Is there a gap in a qutrit chain with the moves 01 ↔ 10 and 12 ↔ 21?

Each site of an infinite chain has the states |0⟩, |1⟩, |2⟩, and H = Σhᵢ, where hᵢ acts on 2 consecutive sites as P₁ + P₂ + P₃, with orthogonal projectors on
P₁: 2|01⟩ − 3|10⟩
P₂: |12⟩ − 3|21⟩
P₃: the span of |11⟩, |20⟩
Bound Δ, the infimum of the positive spectrum over all finite defects and domain walls between zero-energy states.

All bounds are rounded outwards (lower ones down, upper ones up). The percentage after “at least” comes from the printed bounds, and is rounded down.

The moves conserve the counts N(1) and N(2). Up to period 3, the repeating patterns on which no term acts are 0 and 2.

Upper bounds. H maps a finite defect in such patterns only to other shapes and positions of it, and any positive level among these is at least Δ (z is the Bloch phase per step, tried at ±1). A search of hundreds of defects for low levels gave these examples:
- …222 000… cannot move. On it H = 1.
- …222 1 222… only hops, in steps of 1. On it 10H = 10 − 3z − 3z⁻¹. At z = 1 this is 2/5.
- …000 1 000… only hops, in steps of 1. On it 13H = 13 − 6z − 6z⁻¹. At z = 1 this is 1/13.

On 3 sites, h₁+h₂ splits the strings on which it acts into connected classes:
001 010 100: [[4,−6,0], [−6,13,−6], [0,−6,9]]/13, eigenvalues 0, 7/13, 19/13
011 101 110: [[17,−6,0], [−6,13,−6], [0,−6,22]]/13, eigenvalues 7/13, 19/13, 2
012 021 102: [[53,−39,−60], [−39,117,0], [−60,0,90]]/130, characteristic polynomial x(65x² − 130x + 63), eigenvalues 0, (65 − √130)/65, (65 + √130)/65
020 (and 3 more with this spectrum): 1
111: 2
112 121 211: [[11,−3,0], [−3,10,−3], [0,−3,19]]/10, eigenvalues 7/10, 13/10, 2
120 201 210: [[143,0,−39], [0,170,−60], [−39,−60,207]]/130, characteristic polynomial (x − 2)(65x² − 130x + 63), eigenvalues (65 − √130)/65, (65 + √130)/65, 2
122 212 221: [[1,−3,0], [−3,10,−3], [0,−3,9]]/10, eigenvalues 0, 7/10, 13/10

Lower bounds. Let εₘ be the least nonzero level of m consecutive terms with open ends. Terms more than 1 apart commute, so their products are ≥ 0, and ‖h‖ ≤ 1. Squaring the block and adding its translates, as Knabe did, then gives Δ ≥ (mεₘ − 1)/(m − 1). A semidefinite program also finds a γ for which H² − γH splits into positive m-term pieces and positive distant products, so Δ ≥ γ.
m | largest matrix | εₘ ≥ | in the class of | Knabe | unknowns in the program | γ | seconds
2 | 3 | 7/13 | 001 | 1/13 | 4 | 1/13 | 0.05
3 | 6 | 0.3472 | 0001 | 0.0208 | – | not run | 0.02
4 | 10 | 0.2532 | 00001 | 0.00426 | – | not run | 0.05
5 | 20 | 0.2005 | 000001 | 0.000625 | – | not run | 0.1
6 | 35 | 0.1683 | 0000001 | 0.00196 | – | not run | 0.2
7 | 70 | 0.1471 | 00000001 | 0.00495 | – | not run | 0.6

A short certificate, checked exactly, is M = {h₁,h₂} + ΣᵢΣ_P aᵢ(P) Pᵢ ≥ 0, where h = ΣP:
projector | a₁, a₂ | 1 − Σa
P₁ | 6/13, 6/13 | 1/13
P₂ | 1/2, 11/26 | 1/13
P₃ | 1/3, 23/39 | 1/13
The anticommutators have total weight 1 at distance 1, as in H², and farther terms commute and have products ≥ 0. So the translates of M add up to at most H² − (1/13)H, and Δ ≥ 1/13. On each class of connected states on which a term acts, M is
001 010 100: [[24,−60,36], [−60,150,−90], [36,−90,54]]/169, eigenvalues 0 (×2), 228/169
011 101 110: [[683,−414,108], [−414,450,−504], [108,−504,1033]]/507, eigenvalues 0.0130, 1.39, 2.87
012 021 102: [[831,−741,−876], [−741,1287,468], [−876,468,1080]]/3380, eigenvalues 0, 0.219, 0.727
020 (and 1 more with this spectrum): 23/39
111: 38/13
112 121 211: [[2245,−1782,351], [−1782,2382,−2808], [351,−2808,11075]]/3900, eigenvalues 0.0586, 0.896, 3.07
120 201 210: eigenvalues 0.233, 0.786, 2.93
122 212 221: [[65,−234,117], [−234,874,−516], [117,−516,495]]/1300, characteristic polynomial x(65000x² − 71700x + 7189), eigenvalues 0, 0.112, 0.992
200 (and 1 more with this spectrum): 1/3

The certificate meets the last defect's level, so Δ = 1/13 exactly. The level ε₇ exceeds Δ by at least 91%.